Onsager's bound for 55 line charges in a round harmonic trap

55 classical line charges (or point vortices) move in a plane: 2 of kind A (charge q = 3, stiffness s = 1), 8 of kind B (charge q = 1, stiffness s = 2), 15 of kind C (charge q = 1, stiffness s = 4) and 30 of kind D (charge q = 1, stiffness s = 8). A pair at distance r has the energy −qq′ ln r, and the trap gives each particle qsρ²/2, where ρ is its distance from the centre. Enclose the lowest energy E₀.

Bounds are rounded outwards (lower ones down, upper ones up). Percentage gaps come from the printed bounds.

Onsager's idea is to smear each charge over a disc of radius a. By Newton's theorem that can only lower the repulsions, and it adds the self-energy q²(1/8 − ½ ln a). The result is a charged fluid, whose energy is convex in its density, so it can't lie below the fluid's equilibrium.

The fluid. A layer that encloses the charge y balances at ρ² = y/s, and adds (y/2)(1 − ln(y/s)) per unit charge, whose integral is y²(3/8 − ¼ ln(y/s)). Stiffer kinds lie inside, with empty gaps between them.
kind | y | ρ | energy
D | 0 to 30 | 0 to 1.936 | 40.10
C | 30 to 45 | 2.739 to 3.354 | −350.08
B | 45 to 53 | 4.743 to 5.148 | −431.16
A | 53 to 59 | 7.28 to 7.681 | −508.34
The total is −1249.48.

Smearing also raises a particle's trap energy by (1/4)qsa². The two costs are least at a² = q/s, when the disc has the fluid's density, and then total q²(3/8 − ½ ln a). The table uses the unrounded a.
kind | a | cost each | cost in all
A | 1.7321 | 0.90312 | 1.81
B | 0.7071 | 0.54829 | 4.39
C | 0.5 | 0.72157 | 10.82
D | 0.3536 | 0.89486 | 26.85
Subtracting 43.87 gives E₀ ≥ −1293.4.

The best of 300 numerical descents gives −1293.4 ≤ E₀ ≤ −1279.4. Its particles lie at these ρ:
kind | fluid | crystal | 2a | median distance to the nearest particle of any kind
A | 7.28–7.68 | 2 at 7.25 | 3.46 | 4.22
B | 4.74–5.15 | 8 at 4.98–5.02 | 1.41 | 2.00
C | 2.74–3.35 | 15 at 3.03–3.06 | 1.00 | 1.23
D | 0.00–1.94 | 4 at 0.43–0.45, 10 at 0.99–1.07, 16 at 1.62–1.67 | 0.71 | 0.62

Overlapping discs account for 0.1% of the gap (uncertified, from unrounded values): 54 DD pairs within 0.71, the closest at 0.60. The rest is the smeared crystal's energy above the fluid's. Relative to Σq² = 71, the gap is 20%. Other shapes, each at its best size, do no better:
smearing | lower bound | gap
hollow rings | −1296.8 | 25%
Gaussian clouds | −1294.8 | 22%
discs of one radius, 0.47 | −1303.0 | 33%